The mixture A₁₀B₃ in a one-dimensional trap, with contact forces

Ten bosons A of mass 4 and three bosons B of mass 3 move in ℝ, each with p²/2m + ½mx² (ħ = ω = 1). A pair at distance r has V = −0.2δ(r) for AA, V = −0.4δ(r) for AB and V = −0.2δ(r) for BB. E is the ground-state energy.

Bounds, including those on the pairs' levels, are rounded outwards (lower ones down, upper ones up). The gap and percentages come from the printed numbers.

The total mass is 40 + 9 = 49. Post's identity makes H − 1/2 a sum of pair terms ½wp² + ½kr² + V, with k = mm′/49 and w = (m + m′)²/(49mm′). For gδ(r) the lowest level is η√(wk), where 2Γ(¾ − η/2)/Γ(¼ − η/2) = −γ and γ = g/(w³k)^¼.
pair | number | k | w | √(wk) | γ | η | level ≥
AA | 45 | 16/49 | 4/49 | 0.163265 | −1.7324116 | −1.427112 | −0.2330
AB | 30 | 12/49 | 1/12 | 0.14286 | −3.66606 | −6.70157 | −0.9574
BB | 3 | 9/49 | 4/49 | 0.12245 | −2.000417 | −1.94321 | −0.2380
So E ≥ 0.5 − 45 × 0.2330 − 30 × 0.9574 − 3 × 0.2380 = −39.4210.

The internal kinetic energy of A₁₀ and B₃ can be reshared, since any normalized mix of pᵢ − P/N, pⱼ − P′/N′ and two species' relative momentum is conjugate to r, with P and P′ their total momenta. A share s from N bosons of total mass M gives like pairs w = 4s/M, and n unlike pairs √w = Σ√(s(N − 1)²/Mn) + √((M + M′)²/49MM′n). A gives 0.61 (was 40/49) to AA and 0.39 (was 9/49) to AB; B gives 0.87 (was 40/49) to AB and 0.13 (was 9/49) to BB (20 ms to optimize).
pair | w, rounded down | √(wk) | γ | η | level ≥
AA | 0.61 × 1/10 ≥ 0.061000 | 0.14113 | −2.15552 | −2.27264 | −0.3208
AB | [√(0.39 × 27/400) + √(0.87 × 2/135) + √(49/10800)]² ≥ 0.11774 | 0.1698 | −2.8289 | −3.9709 | −0.6743
BB | 0.13 × 4/9 ≥ 0.057777 | 0.1030 | −2.5924 | −3.3243 | −0.3425
Now E ≥ 0.5 − 45 × 0.3208 − 30 × 0.6743 − 3 × 0.3425 = −35.1925.

From above take exp(−½Σar²), with a = 2.1 for AA, 2.6 for AB and 1.6 for BB. A pair has ⟨r²⟩ = (1/2)R and ⟨δ⟩ = 1/√(πR), where R is its resistance in a network of conductances a. Modes within A have stiffness 10 × 2.1 + 3 × 2.6 = 28.8 and within B have stiffness 10 × 2.6 + 3 × 1.6 = 30.8. Energies are rounded up.
pair | R | (1/4)a(1/m + 1/m′) | (1/4)kR | ⟨V⟩ | all such pairs
AA | 2/28.8 ≈ 0.069444 | 0.2625 | 0.0057 | −0.4281 | −7.1955
AB | (9/10)/28.8 + (2/3)/30.8 + 1/78.00 ≈ 0.06572 | 0.3792 | 0.0041 | −0.8803 | −14.9100
BB | 2/30.8 ≈ 0.064935 | 0.2667 | 0.0030 | −0.4428 | −0.5193
With the centre of mass, E ≤ −22.1248.

So −35.1925 ≤ E ≤ −22.1248. The gap 13.0677 is 28% of the trial state's Σ|⟨V⟩| = 47.0, and resharing closed 24% of Post's. Gaussians of the unrounded widths overshoot the reshared levels by totals of 5.3100 for AA, 7.3805 for AB and 0.3754 for BB, leaving 0.0018 for the trial state's extra kinetic energy and rounding.

Changing only AB gives:
V for AB | A's share to AB | Post | reshared | upper
0.4δ(r) | 0.036 | −5.410 | −4.243 | 3.871
−0.2δ(r) | 0.2 | −17.614 | −17.603 | −10.850
−0.8δ(r) | 0.599 | −125.881 | −88.133 | −55.886